Ground state of 3 logarithmic charges on the half-line x > −1 beside 2 fixed charges

3 classical unit charges move on the half-line x > −1, with the pair energy −ln|x − x′|. Each also has the energy U(x) = (1/2)x − 5 ln|x + 1| − 2 ln|x|, from a uniform field, a charge 5 fixed at −1 and a charge 2 fixed at 0. Find the lowest energy E₀, and how many charges lie on each side of 0.

Bounds, including the cost of any other n, are rounded outwards (lower ones down, upper ones up). Gaps come from the printed bounds.

With the order fixed, and the number n of charges left of 0, every term is convex, so the energy lies above its tangent plane and a stationary point is that sector's minimum. Following Stieltjes, let y = Π(x − x_i). The force on x_i from the other mobile charges is y″/(2y′), and must equal U′ = 1/2 − 5/(x + 1) − 2/x. So (x² + x)y″ + (−x² + 13x + 4)y′ vanishes at all 3 zeros of y, and is a multiple of y. The leading power fixes the factor as −3x + λ, with λ still free.

Moving −3xy to the left leaves a tridiagonal eigenvalue problem for λ:
1 ↦ 3x
x ↦ 2x² + 13x + 4
x² ↦ x³ + 28x² + 10x
x³ ↦ 45x³ + 18x²
The leading minors of λ minus this matrix, by the three-term recursion, are
λ
λ² − 13λ − 12
λ³ − 41λ² + 332λ + 336
λ⁴ − 86λ³ + 2159λ² − 14370λ − 14904

The last has 4 real roots. Each gives a y with a different n, as isolating its zeros in interval arithmetic shows, so every sector is covered. Σx and E use the unrounded zeros.
λ | Σx | zeros | n | E, at least
−0.909 | 45.909 | 8.739, 14.629, 22.54 | 0 | −40.364277
12.604 | 32.396 | −0.305, 12.229, 20.472 | 1 | −26.5711
28.271 | 16.729 | −0.449, −0.204, 17.382 | 2 | −7.3432
46.033 | −1.033 | −0.552, −0.332, −0.15 | 3 | 17.6448
Each sector attains its E, so −40.364277 ≤ E₀ ≤ −40.364276, with n = 0. Any other n costs at least 13 more. For n = 0, y ≈ x³ − 45.91x² + 654.6x − 2882.

Cluster bounds, for comparison. Averaging over all subsets of m charges, E is 6/(m(m − 1)) times the mean energy of a subset in the weaker field tU, with t = (m − 1)/2. The same equation gives a subset's minimum. The last column is the gap per pair, relative to the unit coupling.
m | t | best positions | minimum | factor | lower bound | gap
2 | 1/2 | 9.648, 20.957 | −13.71972 | 3 | −41.160 | 27%